Delsarte–Yudin and Cohn–Woo three-point bounds for 27 particles on the sphere S¹¹ with the logarithmic repulsion −ln r

N = 27 classical particles lie on the unit sphere in ℝ¹², and r is the chord between two. The energy E sums −ln r over all 351 pairs, and E₀ is its minimum.

Bounds are rounded outwards (lower ones down, upper ones up). The percentages that pairs and triples leave or close come from the printed bounds, and shares of the slack are rounded so that they add up.

With t = x·y = 1 − r²/2, a pair has f(t) = −½ ln(2 − 2t). The zonal polynomials of S¹¹ are P₁ = t, P₂ = (12t² − 1)/11, P₃ = (14t³ − 3t)/11, P₄ = (224t⁴ − 84t² + 3)/143, … By the addition theorem, each structure factor S_k = 1 + (2/27) Σ_pairs P_k(t) is a sum of squares. For h = Σ c_k P_k,
E = 364.5 c₀ − 13.5 h(1) + Σ_pairs (f − h) + 13.5 Σ_(k≥1) c_k S_k,
so E₀ ≥ 364.5 c₀ − 13.5 h(1) if h ≤ f and c₁, c₂, … ≥ 0.

Where should h touch f? The uniform moments are ⟨t^j⟩ = 0, 1/12, 0, 1/56, … If S₁ to S_m vanished, a particle's 26 partners would have Σ t^j = 27⟨t^j⟩ − 1 = −1, 5/4, −1, −29/56, … up to j = m. Rule m, the Gauss or Radau quadrature for these sums, puts w partners at each root t of a polynomial. As f's derivatives are nonnegative, its Hermite interpolant there is an h ≤ f. Each has c_k ≥ 0, and proves E₀ ≥ 13.5 Σ w f. The last column is the rule's own 1 + Σ w P_(m+1)(t), which no real configuration can make negative. All entries are calculated from the unrounded t and w.
m | polynomial | t (w) | f(t) | lower bound | S_(m+1)
1 | 26t + 1 | −1/26 (26) | −0.3654 | −128.28 | −1.3
2 | (t + 1)(100t − 1) | −1 (1.25), 0.010 (24.75) | −0.6931, −0.3415 | −125.805 | −0.32
3 | 56t² + 44t − 1 | −0.808 (1.9), 0.022 (24.1) | −0.6426, −0.3354 | −125.595 | 2.1
At m = 4, the rule has a root outside (−1, 1). Rule 3 has S₅ = 0.70, S₆ = 1.0, S₇ = 0.90, S₈ = 1.1, S₉ = 1.0, and nothing negative up to k = 16, so by duality those degrees add nothing.

For an explicit h of degree 3, round the nodes to −0.8, −0.8, 0, 0 (doubled where h is tangent). Calculated unrounded and shown to 5 decimals, f's divided differences are
order 0: −0.64047, −0.64047, −0.34657, −0.34657
order 1: 0.27778, 0.36737, 0.5
order 2: 0.11199, 0.16579
order 3: 0.06726
h = −0.64047 + 0.27778(t + 0.8) + 0.11199(t + 0.8)² + 0.06726(t + 0.8)²t
= −0.34657 + 0.5t + 0.2196t² + 0.06726t³
= −0.32827 + 0.51441 P₁ + 0.2013 P₂ + 0.05284 P₃.
Here f − h = (t + 0.8)²t² f⁽⁴⁾(ξ)/24 ≥ 0, h(1) = 0.44028 and E₀ ≥ −125.60.

Could real particles follow rule 3? Call its shells A, B. The polynomials ℓ_a = Σ ℓ_ak P_k that are 1 on shell a and 0 on the others are 0.0266 − 1.2049 P₁, 0.9734 + 1.2049 P₁. Sums of their products would be uniform averages, so a pair in shell c, at t, would carry 27 Σ ℓ_ak ℓ_bk P_k(t)/n_k − ℓ_a(1)δ_bc − ℓ_b(1)δ_ac triangles with the other sides a and b, where n_k = 1, 12 counts harmonics. The table uses the unrounded t and ℓ.
ab on c | Gram determinant | count
AA on A | −2.012 | −0.263
AB on A | −0.277 | 1.161
BB on A | 0.346 | 22.942
AA on B | −0.277 | 0.091
AB on B | 0.346 | 1.806
BB on B | 0.999 | 21.296
The count is negative for AA on A. The count is positive, although a negative determinant forbids the triangle, for AB on A and AA on B. About one particle, each of its B partners would see others at azimuthal cosines −0.809 (×1.806), 0.022 (×21.296), so (from the unrounded values) their structure factors on S¹⁰ would start 0, 0, 0.06, 2.06, 0.74, 0.97.

For three distinct particles x, y, z let u = x·y, v = x·z, p = y·z − uv and q = (1 − u²)(1 − v²). The zonal polynomials of the azimuths about x become Q₀ = 1, Q₁ = p, Q₂ = (11p² − q)/10, Q₃ = (13p³ − 3pq)/10, Q₄ = (65p⁴ − 26p²q + q²)/40, Q₅ = (17p⁵ − 10p³q + pq²)/8, … Averaged over triples, M_k[i, j] = 25⟨u^i v^j Q_k⟩ + ⟨u^(i+j) (1 − u²)^k⟩ is positive semidefinite, by the same addition theorem, and the Gram determinant requires q ≥ p². A semidefinite program adds this up to total degree D, and interval arithmetic verifies its bound.
D | moments | nearest shells t (w) with w > 0.06, uncertified | lower bound | seconds
6 | 22 | −1 (0.5), −0.7 (1.5), 0.02 (23.9), 0.32 (0.2) | −125.5598 | 0.3
8 | 40 | −1 (0.3), −0.86 (1.1), −0.11 (6.4), 0.05 (18), 0.4 (0.1) | −125.4954 | 0.9
10 | 66 | −1 (0.7), −0.8 (0.6), −0.33 (0.4), −0.03 (18.9), 0.14 (5.4) | −125.4861 | 0.5
12 | 101 | …, −0.96 (0.2), −0.75 (0.4), −0.09 (9.8), 0.06 (14.1), 0.26 (0.9) | −125.4813 | 4.5
14 | 146 | …, −0.8 (0.6), −0.19 (0.9), −0.04 (13.7), 0.07 (9.4), 0.3 (0.7) | −125.4799 | 10
16 | 203 | …, −0.81 (0.7), −0.08 (5.6), 0.01 (15.5), 0.1 (2.9), 0.31 (0.7) | −125.4797 | 17
At D = 16 the partners aren't all resolved into sharp shells. Each t is a group's mean, and the rms spread about the means is 0.02.

The best of 1000 numerical descents has, numerically, 2 kinds of site (22 + 5). Its pairs lie at t = −1 (×11), −0.809 (×5), −1/10 (×110), 0 (×110), 1/10 (×110), 0.309 (×5), where f = −0.6931, −0.6430, −0.3942, −0.3466, −0.2939, −0.1618 (at the unrounded t). Its verified energy gives −125.4797 ≤ E₀ ≤ −125.4647. Random positions average −113.31, so the correlation energy (the amount that the upper bound saves) is 12.15. Pairs alone leave 1.1% of the correlation energy. Triples close 27.0% of that at D = 6, 76.4% at D = 8, 83.6% at D = 10, 87.3% at D = 12, 88.3% at D = 14 and 88.5% at D = 16, leaving 0.12%.

At D = 8 the gain over pairs (uncertified) falls to 63% without M₀, 28% without M₁ and 54% without M₂. It stays above 95% without any one of q ≥ p², M₃ and M₄. At D = 16, S₁ to S₅ are 0, 0.0031, 0.0013, 2.3, 0.22 in the relaxed optimum (where 0 means under 10⁻⁴) and 0, 0.0061, 0, 2.3, 0.12 in the trial. On the trial, the certificate's slack comes from M₂ (93%), penalized triangles (6%) and smaller terms (1%). No pair's slack can exceed the gap, so interval bounds on it show that a ground state has every r ≥ 0.34.